The first electron miniband of a nonpolar ZnO/MgZnO superlattice with four layers in 7.5 nm

At zero in-plane momentum, an electron's envelope u(z) has H = −(d/dz) p (d/dz) + V, with p = (38.1/m) meV nm² for a relative mass m. These model layers repeat without end:

layer | material | d (nm) | V (meV) | m
1 | Mg0.3Zn0.7O | 1.2 | 420 | 0.3
2 | ZnO | 3 | 0 | 0.24
3 | Mg0.3Zn0.7O | 0.8 | 420 | 0.3
4 | Mg0.1Zn0.9O | 2.5 | 140 | 0.26

Enclose miniband 1 for all Bloch vectors, in meV.

All bounds are rounded outwards (lower ones down, upper ones up). Widths, gaps and percentages come from the printed bounds.

A free (Neumann) cut lets u jump, so it can only lower the levels. A hard (Dirichlet) one forces u = 0, and can only raise them. Neither leaves any dependence on the Bloch vector. Cutting all four interfaces leaves boxes with levels V + p(jπ/d)², from j = 0 if free and j = 1 if hard. Here p ≈ 127.0, 158.8, 127.0, 146.54 and pπ²/d² ≈ 870.4, 174.1, 1958, 231.4. Rounded outwards, the free levels start 0, 140 and the hard ones 175, 372.

Cutting through the middles of layers 1 and 3 leaves two wells.

between layers | lowest free levels ≥ | lowest hard levels ≤
1 and 3 | 63.9, 258.3 | 99.4, 398.9
3 and 1 | 199.0 | 260.5

Sorted, these put miniband 1 in [63.9, 99.4] and miniband 2 above 199.0, which proves a gap between them.

Each level is certified by a count. A layer's solution with end values u and w gives ⟨H − E⟩ = a(u² + w²) − 2buw, where q = √(|E − V|/p), a = pq cot qd and b = pq/sin qd (hyperbolic if E < V). Adding these forms gives an exact Schur complement, a cyclic matrix in which neighbouring interfaces couple by −b (the last by +b if u is antiperiodic). So the levels below E number Σ ⌊qd/π⌋, over layers with E > V, plus that matrix's negative pivots (Wittrick–Williams).

By Floquet theory the bottom of miniband 1 is the first periodic level. At E = 78.9, with p and q unrounded in the later columns:

layer | E − V | q | qd | a | b
1 | −341.1 | 1.6388 | 1.967 | 216.45 | 59.41
2 | 78.9 | 0.7050 | 2.115 | −67.72 | 130.81
3 | −341.1 | 1.6388 | 1.311 | 240.74 | 120.99
4 | −61.1 | 0.6457 | 1.614 | 102.43 | 39.22

From the interface before layer 1, the diagonal is 318.88, 148.73, 173.02, 343.17 and the corner entry −39.22. These rounded entries have pivots 319, 138, 48.7, 2.0, of the same signs as the exact ones, so the count is 0 + 0 = 0 and the bottom is above 78.9.

The top of miniband 1 is the first antiperiodic level. At E = 80.1:

layer | E − V | q | qd | a | b
1 | −339.9 | 1.6360 | 1.963 | 216.12 | 59.52
2 | 80.1 | 0.7103 | 2.131 | −70.73 | 133.11
3 | −339.9 | 1.6360 | 1.309 | 240.48 | 121.10
4 | −59.9 | 0.6393 | 1.598 | 101.68 | 39.51

From the interface before layer 1, the diagonal is 317.80, 145.39, 169.75, 342.16 and the corner entry 39.51. These rounded entries have pivots 318, 134, 37.8, −5.9, of the same signs as the exact ones, so the count is 0 + 1 = 1 and the top is below 80.1.

Bisecting on the same count gives the levels for each choice of cut:

cut at | bottom ≥ | top ≤ | excess over the last row's width | time
every interface | 0 | 175 | 1.6×10⁴% | –
every barrier | 63.9 | 99.4 | 3098% | 0.1 s
middle of layer 1 only | 73.8 | 85.6 | 963% | 59 ms on average
middle of layer 2 only | 78 | 213 | 1.2×10⁴% | –
middle of layer 3 only | 68.6 | 91.6 | 1972% | –
middle of layer 4 only | 78.80 | 80.16 | 23% | –
no cut | 78.93 | 80.04 | – | 39 ms

The free cut in layer 3 loses about 10 at the bottom. Adding γu² just after it and subtracting γu² just before it changes nothing in the uncut crystal, but makes the bound 75.48 at γ = −82, 78.90 at γ = −160 and −462.64 at γ = −330 meV nm. These γ are chosen from the uncut crystal's edge state, as about half, once and twice its p(du/dz)/u ≈ −163 there.

With no cut, the bottom is also at most 78.94 and the top at least 80.03, so the width lies in [1.09, 1.11]. Miniband 2 starts in [213.64, 213.65], so the gap above lies in [133.60, 133.62].